Temple and Lehmann bounds for a Song–Lin-type potential for bottom–charm mesons in the d wave

In the continuum in three dimensions, H = −0.4∇² + V(r), in GeV and GeV⁻¹, for a reduced mass of 1.25, with V(r) = −0.9/√r + 0.5√r. Bound the lowest level E with ℓ = 2, using N-term polynomials in r times r³ e^(−0.9r) or in r² times r³ e^(−0.125r²) as reduced radial functions. Errors are relative to the kinetic energy.

Bounds are rounded outwards (lower ones down, upper ones up), and Temple's parameter ρ is rounded down. Errors and the gap come from the printed numbers.

Temple's bound, E ≥ ⟨H⟩ − σ²/(ρ − ⟨H⟩) with σ² = ⟨H²⟩ − ⟨H⟩², follows from (H − E)(H − ρ) ≥ 0. It needs a ρ above ⟨H⟩ and no higher than the rest of this sector's spectrum. Interval arithmetic shows V + 2.4/r² ≥ 1.3851 + 0.043813556/sinh²(0.17r) − 1.209263856 sech²(0.17r). That Pöschl–Teller potential, a constant plus 0.4[α²s(s − 1)/sinh²(αr) − α²b(b + 1) sech²(αr)] with α = 0.17, s = 2.51 and b = 9.74, adds 0.4[−α²(b − s − 2n)²] to that constant for n nodes. It therefore has its second level at 1.3851 + 0.4[−(0.17·5.23)²] ≈ 1.0689, so take ρ = 1.06. For reference, node counting gives 0.796227328 < E < 0.796227329, with a kinetic energy near 0.357. The tables give the N-term Ritz upper bound, that state's variance and Temple bound, and Lehmann's lower bound. Brackets give errors from the middle of the node count's interval.

For u = r³ e^(−0.9r), Hu/u = 2.16/r − 0.9/√r − 0.324 + 0.5√r. ⟨1/r⟩ = 0.3, ⟨1/√r⟩ = 693√5 √π/5120 ≈ 0.53644254 and ⟨√r⟩ = 1001√5 √π/2048 ≈ 1.9371536, so ⟨H⟩ ≈ 0.8097785. The square is 4.6656/r² − 3.888/r^(3/2) − 0.58968/r + 2.7432/√r − 0.795024 − 0.324√r + 0.25r, so ⟨H²⟩ ≈ 0.503885 − 0.682589 − 0.176904 + 1.471569 − 0.795024 − 0.627638 + 0.972222 ≈ 0.665521 and σ² ≈ 0.009780. Temple subtracts 0.009780/0.2502 ≈ 0.03909.
With u normalized and ru added, the matrices of 1, H and H² are S ≈ [[1, 3.88889], [3.88889, 17.284]], H ≈ [[0.809779, 3.1923], [3.1923, 14.9933]] and G ≈ [[0.665521, 2.64432], [2.64432, 13.3105]]. From the unrounded entries, Ritz's equation is λ² − 1.92572λ + 0.902802 ≈ 0. Lehmann's bound, the best Temple bound in the span, is the root below ρ of det(G − ρH − λ(H − ρS)), here λ² − 2.72546λ + 1.52276 ≈ 0.
N | Ritz | its σ² | its Temple bound | Lehmann
1 | 0.810 (3.9%) | 0.00978 | 0.770 (7.3%) | 0.770 (7.3%)
2 | 0.807 (3.0%) | 0.0128 | 0.756 (11%) | 0.784 (3.4%)
3 | 0.79914 (0.82%) | 0.00265 | 0.7889 (2.1%) | 0.7949 (0.37%)
4 | 0.796386 (0.044%) | 0.000260 | 0.79539 (0.23%) | 0.79574 (0.14%)
6 | 0.796272 (0.013%) | 0.0000989 | 0.79589 (0.094%) | 0.79608 (0.041%)
8 | 0.79622799 (0.00019%) | 4.32×10⁻⁶ | 0.796211 (0.0046%) | 0.7962196 (0.0022%)
At N = 8 (80 ms), the Ritz state's innermost 1% of probability carries 83% of σ², and its outermost 1% carries 3%. The node count's ρ = 1.079 would take Lehmann's bound to 0.7962226 (0.0013%).

For u = r³ e^(−0.125r²), Hu/u = −0.9/√r + 0.7 + 0.5√r − 0.025r². ⟨1/√r⟩ ≈ 0.5424034, ⟨√r⟩ ≈ 1.882152 and ⟨r²⟩ = 14, so ⟨H⟩ ≈ 0.802913. The square is 0.81/r − 1.26/√r − 0.41 + 0.7√r + 0.25r + 0.045r^(3/2) − 0.035r² − 0.025r^(5/2) + 0.000625r⁴, so ⟨H²⟩ ≈ 0.243730 − 0.683428 − 0.410000 + 1.317506 + 0.902703 + 0.317306 − 0.490000 − 0.705807 + 0.157500 ≈ 0.649510 and σ² ≈ 0.004841. Temple subtracts 0.004841/0.2571 ≈ 0.01883.
Adding r²u gives S ≈ [[1, 14], [14, 252]], H ≈ [[0.802913, 11.27], [11.27, 220.523]] and G ≈ [[0.64951, 9.1466], [9.1466, 198.917]]. From the unrounded entries, Ritz's equation is λ² − 1.91600λ + 0.893698 ≈ 0. Lehmann's is λ² − 2.14347λ + 1.06587 ≈ 0.
N | Ritz | its σ² | its Temple bound | Lehmann
1 | 0.8030 (1.9%) | 0.00484 | 0.784 (3.4%) | 0.784 (3.4%)
2 | 0.8029 (1.9%) | 0.00484 | 0.784 (3.4%) | 0.784 (3.4%)
3 | 0.79722 (0.28%) | 0.00146 | 0.7916 (1.3%) | 0.7930 (0.90%)
4 | 0.79694 (0.20%) | 0.00115 | 0.7925 (1.0%) | 0.7931 (0.88%)
6 | 0.79639 (0.046%) | 0.000410 | 0.7948 (0.40%) | 0.7950 (0.34%)
8 | 0.7962794 (0.015%) | 0.0001871 | 0.79556 (0.19%) | 0.79562 (0.17%)
At N = 8 (80 ms), the Ritz state's innermost 1% of probability carries 60% of σ², and its outermost 1% carries 6%.

With ρ = 1.06, the tables give at best 0.7962196 ≤ E ≤ 0.79622799, a gap of 0.0024%.